Charge transfer with four strictly correlated electrons on 8 sites of a body-centred cubic lattice

A finite lattice model has four electrons, at most one per site. With coordinates in units of 1/√3, the sites are A (3,0,0), B (0,1,1), C (2,1,1), D (1,2,2), E (3,2,2), F (2,1,3), G (0,3,3), H (1,2,4). The softened Coulomb pair energy 120/(r + 2) is rounded to w = 40, 38, 33, 31, 30, 25, 24 at squared distances r² = 1, 4/3, 8/3, 11/3, 4, 8, 9. For 0 ≤ x ≤ 0.7 the mean occupations are ρ = A 1 − x, B 0.6, C 0.7 − x, D 0.4, E 0.4, F 0.6, G 0.1 + x, H 0.2 + x. A plan is a mixture of configurations (lists of occupied sites) with these means, and V(x) is the least mean repulsion of any plan.

The pair energies are
   B  C  D  E  F  G  H
A 31 40 30 33 31 24 25
B    38 40 31 33 33 31
C       40 40 38 30 31
D          38 40 40 38
E             40 31 33
F                33 40
G                   40

Lower bounds. For a potential u on the sites, let c be the least of repulsion minus summed u over the 70 configurations. Averaging over a plan gives V(x) ≥ c + Σ u_i ρ_i(x), a line of slope u_G + u_H − u_A − u_C. Each u below is optimal at the stated x, and a configuration that attains c is in brackets.
1. At x = 0, u = (13, 15, 33, 23, 21, 19, 0, 4) has c = 213 − 82 = 131 (ABCE) and Σuρ = 74.9 − 42x, so V ≥ 205.9 − 42x.
2. At x = 0.7, u = (0, 18, 20, 39, 23, 34, 27, 33) has c = 198 − 100 = 98 (ADFG) and Σuρ = 79.3 + 40x, so V ≥ 177.3 + 40x.
3. Lines 1 and 2 cross at x ≈ 0.35, where u = (0, 9, 20, 22, 13, 20, 2, 8) has c = 205 − 51 = 154 (ABDF) and Σuρ = 47.2 − 10x, so V ≥ 201.2 − 10x.
4. Lines 1 and 3 cross at x ≈ 0.15, where u = (9, 15, 29, 23, 17, 19, 0, 4) has c = 211 − 72 = 139 (ABCF) and Σuρ = 66.5 − 34x, so V ≥ 205.5 − 34x.
5. Lines 2 and 3 cross at x ≈ 0.48, where u = (0, 14, 20, 27, 16, 23, 15, 21) has c = 195 − 62 = 133 (ABDH) and Σuρ = 59.1 + 16x, so V ≥ 192.1 + 16x.
6. Lines 3 and 4 cross at x ≈ 0.18, where u = (4, 10, 24, 23, 17, 19, 0, 4) has c = 203 − 54 = 149 (ABDE) and Σuρ = 55 − 24x, so V ≥ 204 − 24x.
7. Lines 2 and 5 cross at x ≈ 0.62, where u = (0, 18, 20, 31, 16, 27, 19, 25) has c = 195 − 74 = 121 (ABDH) and Σuρ = 66.7 + 24x, so V ≥ 187.7 + 24x.

Upper bounds. At both ends, and wherever the highest line changes, a plan attains it:
x = 0: 0.2 ABCF + 0.2 ABEF + 0.2 ACDH + 0.1 ABCE + 0.1 ABDE + 0.1 ACDF + 0.1 ACFG costs 0.2·211 + 0.2·199 + 0.2·204 + 0.1·213 + 0.1·203 + 0.1·219 + 0.1·196 = 205.9.
Lines 1 and 4, x = 0.4/8 = 0.05: 0.2 ABCF + 0.2 ABEF + 0.2 ACDH + 0.15 ABDE + 0.15 ACFG + 0.05 ACDF + 0.05 BCEH costs 0.2·211 + 0.2·199 + 0.2·204 + 0.15·203 + 0.15·196 + 0.05·219 + 0.05·204 = 203.8.
Lines 4 and 6, x = 1.5/10 = 0.15: 0.25 ACFG + 0.2 ABDF + 0.15 ABEF + 0.15 ACDH + 0.15 BCEH + 0.05 ABDE + 0.05 ABEH costs 0.25·196 + 0.2·205 + 0.15·199 + 0.15·204 + 0.15·204 + 0.05·203 + 0.05·184 = 200.4.
Lines 6 and 3, x = 2.8/14 = 0.2: 0.3 ABDF + 0.3 ACFG + 0.2 BCEH + 0.1 ABEH + 0.1 ADEH costs 0.3·205 + 0.3·196 + 0.2·204 + 0.1·184 + 0.1·197 = 199.2.
Lines 3 and 5, x = 9.1/26 = 0.35: 0.4 ADEH + 0.35 BCFG + 0.15 ABFH + 0.1 ABFG costs 0.4·197 + 0.35·205 + 0.15·191 + 0.1·185 = 197.7.
Lines 5 and 7, x = 4.4/8 = 0.55: 0.25 ADFG + 0.25 BEGH + 0.2 ABFH + 0.15 BDEH + 0.15 CFGH costs 0.25·198 + 0.25·199 + 0.2·191 + 0.15·211 + 0.15·212 = 200.9.
Lines 7 and 2, x = 10.4/16 = 0.65: 0.35 BEGH + 0.2 ADFH + 0.2 BFGH + 0.15 ADFG + 0.05 BDEH + 0.05 CFGH costs 0.35·199 + 0.2·204 + 0.2·210 + 0.15·198 + 0.05·211 + 0.05·212 = 203.3.
x = 0.7: 0.3 BEGH + 0.3 BFGH + 0.2 ADFH + 0.1 ADFG + 0.1 DEGH costs 0.3·199 + 0.3·210 + 0.2·204 + 0.1·198 + 0.1·220 = 205.3.
Mixing neighbouring plans attains it in between, so V is exact throughout. Its greatest sag below its end-to-end chord is 7.9, and relative to that the largest gap was 82% with 2 lines, 42% with 3 or 4 and 6.8% with 5 or 6.

At a kink two potentials are optimal, so their difference stops a combination of counts n from fluctuating:
x | slope | in every optimal plan
0.05 | −42 → −34 | n(ACE) = 2
0.15 | −34 → −24 | n(ABC) = 2
0.2 | −24 → −10 | 8n(H) + 6n(G) + 5n(F) + 3n(BD) = 11, and also n(FH) = 1
0.35 | −10 → 16 | 13n(GH) + 5n(BD) + 3n(EF) = 21, and also n(AC) = 1
0.55 | 16 → 24 | n(ACE) = 1
0.65 | 24 → 40 | 8n(DGH) + 7n(EF) = 23
For any bias b between −10 and 16, V(x) − bx is least at x = 0.35.